He⁺ in a trap and in an electric field of 1.5, m = 1: a moment bootstrap for the energy, and which identities to add

An electron moves at distance r from a nucleus of charge 2 fixed at the origin. A harmonic trap of frequency 1.5 is centred on the origin. An electric field of 1.5 is parallel to z. E is the lowest level with angular momentum 1 about the z axis. In atomic units
  H = −∇²/2 + V, with V = −2/r + 3z/2 + 9r²/8.
A large variational calculation gives E ≈ 1.44384 (computed). The task is to prove a lower bound without a basis set.

The configurations are |z| ≤ r. The lowest state is unique and has no nodes beyond those that its symmetry forces, so it is χ times a function of r and z, where χ = x + iy. As ∇²χ = 0, ∇²(χf) = χΔf, where Δf = ∇²f + 2∇χ·∇f/χ. Then
  |∇r|² = 1, |∇z|² = 1, ∇r·∇z = z/r, Δr = 4/r, Δz = 0.

Let ψ be the lowest state, ⟨X⟩ the mean of X with weight |ψ|², and g = ∇ ln(ψ/χ). For any function f, ⟨f(H − E)⟩ = 0, which after integrating by parts reads
  ⟨f|g|²/2 + f(V − E) − Δf/4⟩ = 0.
For any vector field Y, integrating by parts gives
  ⟨Y·g + div Y/2⟩ = 0,
where div includes the weight |χ|², so that div(h∇v) = ∇h·∇v + hΔv. Here Y and ∇f must stay bounded near the charges, have no jumps, and grow at most like a power, so that no boundary term is left. The bootstrap keeps a few of these identities, forgets that they come from a wave function, and allows any probability distribution of the configuration and of g that satisfies them. The bound is the lowest energy of any allowed distribution. An identity that this distribution already satisfies can't improve it alone. One that it violates may not either, if other distributions tie with it. To prove a bound, add the identities with multipliers, so that f and Y become sums, and κ multiplies the virial theorem, ⟨|g|²/2 − V′/2⟩ = 0, where V′ is the derivative of V with respect to a dilation, which multiplies each term by its degree in length. Completing the square in g gives
  ⟨f(V − E) − κV′/2 − Δf/4 + div Y/2 − |Y|²/(2(f + κ))⟩ ≤ 0, provided that f ≥ 0 and f + κ ≥ 0.
So if the function in these brackets is nowhere negative with E₀ in place of E, then (E − E₀)⟨f⟩ ≥ 0, and E ≥ E₀. “Proved” means that this was verified rigorously for all configurations by Bernstein subdivision. Proved bounds are rounded down, and the gaps and their percentages come from the bounds and E as printed. Limits are for ε → 0⁺, and a vanishing probability can still add to a mean that is large there. The distributions are rounded, so they meet even the kept identities only to within about 3% of their terms.

Each round scans a list of 28 simple identities for single additions, taking each f with its matching Y. It also looks for groups, by adding all the identities up to some degree and, if they gain, dropping the least useful in turn. It sets aside additions that gain too little, are numerically doubtful, or would bring more than 6 new identities or 17 in all. Of the rest it keeps the one with the largest estimate of ln(old gap/new gap)/(n + 1), even if another has a better bound. Here n is the number of identities added, and the gap is to the computed E. Any other additions shown are picked afterwards, and only if their bounds are worse and don't nearly tie. The tests on the distributions also come afterwards, and play no part in the choice.

Start with (1) and (2):
  (1) f = 1: ⟨|g|²⟩/2 − 2⟨1/r⟩ + 3⟨z⟩/2 + 9⟨r²⟩/8 − E = 0.
  (2) Y = ∇r: ⟨∇r·g⟩ + 2⟨1/r⟩ = 0.
With f = 1 and Y = 1.7∇r, E ≥ −0.47 is proved, which leaves a gap of 1.9 to the computed E.
The allowed distribution with the lowest energy is about this one (computed), which no wave function has:
  probability 1 at r = 1.15, z = −1.15 (along −z), with g = −1.7∇r

Round 1. Some of the candidate identities, tested on this distribution with E = −0.47:
  (3) f = r: ⟨r|g|²⟩/2 − ⟨1/r⟩ − 2 + 3⟨rz⟩/2 + 9⟨r³⟩/8 − E⟨r⟩ = 0.
    Here the left side is 1.66 − 0.87 − 2.00 − 1.98 + 1.71 + 0.54 ≈ −0.94.
  (4) Y = r∇r: ⟨r∇r·g⟩ + 5/2 = 0.
    Here the left side is −1.96 + 2.50 ≈ 0.54.
  (5) Y = ∇z: ⟨∇z·g⟩ = 0.
    Here the left side is 1.70.
  (6) The virial theorem, from ⟨[H, G]⟩ = 0 for the generator G of dilations: ⟨|g|²⟩/2 − ⟨1/r⟩ − 3⟨z⟩/4 − 9⟨r²⟩/8 = 0.
    Here the left side is 1.45 − 0.87 + 0.86 − 1.49 ≈ −0.05.
  (7) Y = r∇z: ⟨r∇z·g⟩ + ⟨z/r⟩/2 = 0.
    Here the left side is 1.96 − 0.50 ≈ 1.46.
Adding identities to those kept so far would give (computed):
  (3) and (4): E ≥ −0.12
  (4) and (5): E ≥ 1.18
  (5): E ≥ 0.69
  (4): E ≥ −0.12
  (6): no gain (meaning under about 1% of what is left to gain)
  (7): E ≥ 0.67
Keep (4) and (5). With f = 1 and Y = (1.03 + 1.1r)∇r + 0.75∇z, E ≥ 1.17 is proved, which leaves a gap of 0.27.

Round 2. Some of the candidate identities:
  (8) f = z: ⟨z|g|²⟩/2 − 2⟨z/r⟩ + 3⟨z²⟩/2 + 9⟨r²z⟩/8 − E⟨z⟩ = 0.
  (9) Y = z∇r: ⟨z∇r·g⟩ + 5⟨z/r⟩/2 = 0.
Adding identities to those kept so far would give (computed):
  (6): no gain
  (8) and (9): E ≥ 1.249
  (7): E ≥ 1.336
Keep (7). With f = 1 and Y = (1 + 1.1r)∇r + (0.56 + 0.22r)∇z, E ≥ 1.335 is proved, which leaves a gap of 0.11.

Round 3. Some of the candidate identities:
  (10) Y = z∇z: ⟨z∇z·g⟩ + 1/2 = 0.
  (11) f = r²: ⟨r²|g|²⟩/2 − 5/2 − 2⟨r⟩ + 3⟨r²z⟩/2 + 9⟨r⁴⟩/8 − E⟨r²⟩ = 0.
  (12) Y = r²∇r: ⟨r²∇r·g⟩ + 3⟨r⟩ = 0.
Adding identities to those kept so far would give (computed):
  (10): E ≥ 1.340
  (6): no gain
  (8) and (9): E ≥ 1.339
  (11) and (12): E ≥ 1.417
Keep (11) and (12). Leaving one of them out would give, for example (computed):
  (11) alone: no gain
With f = 1 + 0.1r² and Y = (1.109 + 0.663r + 0.6r²)∇r + (0.45 + 0.399r)∇z, E ≥ 1.416 is proved, which leaves a gap of 0.028.

Round 4. Adding identities to those kept so far would give (computed):
  (10): E ≥ 1.4188
  (3): no gain
  (3) and (6): E ≥ 1.4327
  (6): E ≥ 1.4218
  (8) and (9): E ≥ 1.4247
Keep (3) and (6). With f = 1 + 1.1r + 0.02r², Y = (1.8214 + 1.554r + 1.7r²)∇r + (0.3833 + 1.346r)∇z and κ = 0.3, E ≥ 1.4325 is proved, which leaves a gap of 0.011.

Round 5. Some of the candidate identities:
  (13) Y = r³∇r: ⟨r³∇r·g⟩ + 7⟨r²⟩/2 = 0.
  (14) Y = z²∇r: ⟨z²∇r·g⟩ + 3⟨z²/r⟩ = 0.
Adding identities to those kept so far would give (computed):
  (13): E ≥ 1.4387
  (14): no gain
  (9): E ≥ 1.4333
  (10): E ≥ 1.4335
Keep (13). With f = 1 + 0.72r + 0.0606r², Y = (1.5063 + 1.477r + 1.13r² + 0.08r³)∇r + (0.408 + 1.0376r)∇z and κ = 0.23, E ≥ 1.4385 is proved, which leaves a gap of 0.0053.

Round 6. Some of the candidate identities:
  (15) Y = r³∇z: ⟨r³∇z·g⟩ + 3⟨rz⟩/2 = 0.
Adding identities to those kept so far would give (computed):
  (15): E ≥ 1.4398
  (8) and (9): no gain
  (9): no gain
  (10): no gain
Keep (15). With f = 1 + 0.42r + 0.1614r², Y = (1.3155 + 1.402r + 0.79r² + 0.216r³)∇r + (0.41955 + 0.841r + 0.026r³)∇z and κ = 0.21, E ≥ 1.4396 is proved, which leaves a gap of 0.0042.

Round 7. Adding identities to those kept so far would give (computed):
  (14): no gain
  (8), (9) and (10): E ≥ 1.4411
  (9): E ≥ 1.4400
  (10): E ≥ 1.4400
Keep (8), (9) and (10). Leaving one of them out would give, for example (computed):
  (8) and (10) alone: E ≥ 1.4401
  (8) and (9) alone: E ≥ 1.4401
With f = 1 + 0.55r − 0.0191z + 0.1323r², Y = (1.3909 + 1.513r + 0.06z + 0.92r² + 0.184r³)∇r + (0.5279 + 0.8103r − 0.05z + 0.013r³)∇z and κ = 0.23, E ≥ 1.4409 is proved, which leaves a gap of 0.0029.

Round 8. Some of the candidate identities:
  (16) f = z²: ⟨z²|g|²⟩/2 − 1/2 − 2⟨z²/r⟩ + 3⟨z³⟩/2 + 9⟨r²z²⟩/8 − E⟨z²⟩ = 0.
  (17) Y = rz∇r: ⟨rz∇r·g⟩ + 3⟨z⟩ = 0.
  (18) Y = z²∇z: ⟨z²∇z·g⟩ + ⟨z⟩ = 0.
  (19) f = rz: ⟨rz|g|²⟩/2 − 3⟨z/r⟩/2 − 2⟨z⟩ + 3⟨rz²⟩/2 + 9⟨r³z⟩/8 − E⟨rz⟩ = 0.
  (20) Y = r²∇z: ⟨r²∇z·g⟩ + ⟨z⟩ = 0.
Adding identities to those kept so far would give (computed):
  (17): E ≥ 1.44121
  (18): no gain
  (17) and (19): E ≥ 1.44121
  (14) and (16): E ≥ 1.44182
  (20): E ≥ 1.44154
Keep (14) and (16). Leaving one of them out would give, for example (computed):
  (16) alone: E ≥ 1.44122
  (14) alone: E ≥ 1.44139
With f = 1 + 0.53r + 0.02z + 0.0516r² + 0.0056z², Y = (1.35227 + 1.433r + 0.2z + 0.838r² + 0.03z² + 0.072r³)∇r + (0.65758 + 0.5924r − 0.03z + 0.009r³)∇z and κ = 0.17, E ≥ 1.4417 is proved, which leaves a gap of 0.0021.

With 16 identities, the gap is 0.11% of the first one.